Casimir bounds for a Heisenberg magnet on an infinite decorated chain of four sites per cell

Site i has spin sᵢ and spin vector Sᵢ (ħ = 1). H is the sum of h over all shifts of the site numbers by multiples of 4. Enclose the ground-state energy per cell, e₀, for
  (a) h = 2S₁·S₄ + S₁·S₆ + 2S₂·S₃ + S₃·S₄ + S₄·S₆, with all spins 1
  (b) h = 5S₁·S₄ + 5S₁·S₆ + 2S₂·S₃ + 2S₃·S₄ + 5S₄·S₆, with spin 5/2 on site 1; 1/2 on sites 2, 3 and 4
  (c) h = S₁·S₄ + S₁·S₆ + S₂·S₃ + S₃·S₄ + S₄·S₆, with spin 1/2 on sites 1, 2 and 3; 5/2 on site 4

(a) Giving each term its own lowest eigenvalue, e₀ ≥ −14. Larger blocks can do better, and the addition of angular momenta solves some of them. Translates of a term count as the same term.

If the spins of two groups of sites add up to p ≥ q, the scalar product of their spin vectors is at least −q(p + 1). Allowing stars (a site with some of its neighbours), write h as the sum of the left sides in
  2S₁·S₄ ≥ −2·1·2 = −4
  S₆·(S₁ + S₄ + S₇) ≥ −1·4 = −4
  S₃·(S₂ + S₄) ≥ −1·3 = −3
The shared terms add up: 1 + 1 = 2 for S₂·S₃. So e₀ ≥ −11.

Over all pairs of a group with total spin S, Σ Sᵢ·Sⱼ = [S(S+1) − Σ sᵢ(sᵢ+1)]/2. Allowing fully connected groups, write h as the sum of the left sides in
  2S₂·S₃ ≥ −4
  S₄·(S₁ + S₃) ≥ −3
  S₁·S₄ + S₁·S₆ + S₄·S₆ ≥ (0 − 3·2)/2 = −3
Here 1 + 1 = 2 for S₁·S₄. So e₀ ≥ −10.

For an upper bound, take the state, repeated every four sites, with
  the singlets S₁·S₄ = S₂·S₃ = −2
A bond between separate factors of the state gives ⟨Sᵢᶻ⟩⟨Sⱼᶻ⟩. This gives ⟨h⟩ = 2·(−2) + 2·(−2) = −8.

Hence −10 ≤ e₀ ≤ −8, a gap of 25% of the trial energy's depth below the spectrum's mean (at 0).

(b) Term by term, e₀ ≥ −97/4.

Allowing stars, write h as the sum of the left sides in
  (5/2)S₁·(S₄ + S₆) ≥ −(5/2)·1·(7/2) = −35/4
  (1/2)S₆·(S₁ + S₄) ≥ −(1/2)·(1/2)·4 = −1
  2S₆·(S₁ + S₄ + S₇) ≥ −2·(1/2)·(9/2) = −9/2
  (1/2)S₄·(S₁ + S₆) ≥ −1
  2S₄·(S₁ + S₃ + S₆) ≥ −9/2
Here 5/2 + 1/2 + 2 = 5 for S₁·S₄, S₁·S₆; 1/2 + 2 + 1/2 + 2 = 5 for S₄·S₆. So e₀ ≥ −79/4 = −19.75.

Allowing fully connected groups, write h as the sum of the left sides in
  2S₆·(S₁ + S₇) ≥ −2·(1/2)·4 = −4
  2S₄·(S₁ + S₃ + S₆) ≥ −9/2
  3[S₁·S₄ + S₁·S₆ + S₄·S₆] ≥ 3(15/4 − 35/4 − 2·(3/4))/2 = −39/4
Here 2 + 3 = 5 for S₁·S₆, S₁·S₄, S₄·S₆. So e₀ ≥ −73/4 = −18.25.

For an upper bound, take the state, repeated every four sites, with
  S₁ and S₄ + S₆ (spin 1) coupled to spin 3/2 up, with scalar product −7/2 and ⟨S₁ᶻ⟩ = 21/10, ⟨S₄ᶻ⟩ = ⟨S₆ᶻ⟩ = −3/10
  S₃ᶻ = 1/2
In a group of sites at its largest spin p, Sᵢ acts as sᵢ/p times the group's spin, and an inner bond gives sᵢsⱼ. The moments follow from a rule: if spins p and q are coupled to total spin S with Sᶻ = S, the first has the mean z component [S(S+1) + p(p+1) − q(q+1)]/(2S + 2). This gives ⟨h⟩ = 5·(−7/4) + 5·(−7/4) + 2·(−3/10)·(1/2) + 2·(1/2)·(−3/10) + 5·(1/4) = −16.85.

Hence −18.25 ≤ e₀ ≤ −16.85, a gap of 8.3% of the trial energy's depth below the spectrum's mean (at 0).

(c) Term by term, e₀ ≥ −27/4.

Allowing stars, write h as the sum of the left sides in
  (1/2)S₁·(S₄ + S₆) ≥ −1
  (1/2)S₆·(S₁ + S₄ + S₇) ≥ −(1/2)·(1/2)·(9/2) = −9/8
  (1/2)S₃·(S₂ + S₄) ≥ −1
  (1/2)S₄·(S₁ + S₃ + S₆) ≥ −(1/2)·(3/2)·(7/2) = −21/8
Here 1/2 + 1/2 = 1 for S₁·S₄, S₁·S₆, S₄·S₆, S₂·S₃, S₃·S₄. So e₀ ≥ −23/4 = −5.75.

Allowing fully connected groups, write h as the sum of the left sides in
  S₃·(S₂ + S₄) ≥ −(1/2)·4 = −2
  S₁·S₄ + S₁·S₆ + S₄·S₆ ≥ (15/4 − 2·(3/4) − 35/4)/2 = −13/4
So e₀ ≥ −21/4 = −5.25.

For an upper bound, take the state, repeated every eight sites, with
  S₄ and S₁ + S₃ + S₆ (spin 3/2) coupled to spin 1 up, with scalar product −21/4 and ⟨S₁ᶻ⟩ = ⟨S₃ᶻ⟩ = ⟨S₆ᶻ⟩ = −1/4, ⟨S₄ᶻ⟩ = 7/4
  S₅ + S₇ + S₁₀ (spin 3/2) and S₈ coupled to spin 1 down, with scalar product −21/4 and ⟨S₅ᶻ⟩ = ⟨S₇ᶻ⟩ = ⟨S₁₀ᶻ⟩ = 1/4, ⟨S₈ᶻ⟩ = −7/4
Two cells give e₀ ≤ [−7/4 + 1/4 + (1/4)·(−1/4) − 7/4 − 7/4 − 7/4 + 1/4 + (−1/4)·(1/4) − 7/4 − 7/4]/2 = −81/16 = −5.0625.

Hence −5.25 ≤ e₀ ≤ −5.0625, a gap of 3.7% of the trial energy's depth below the spectrum's mean (at 0).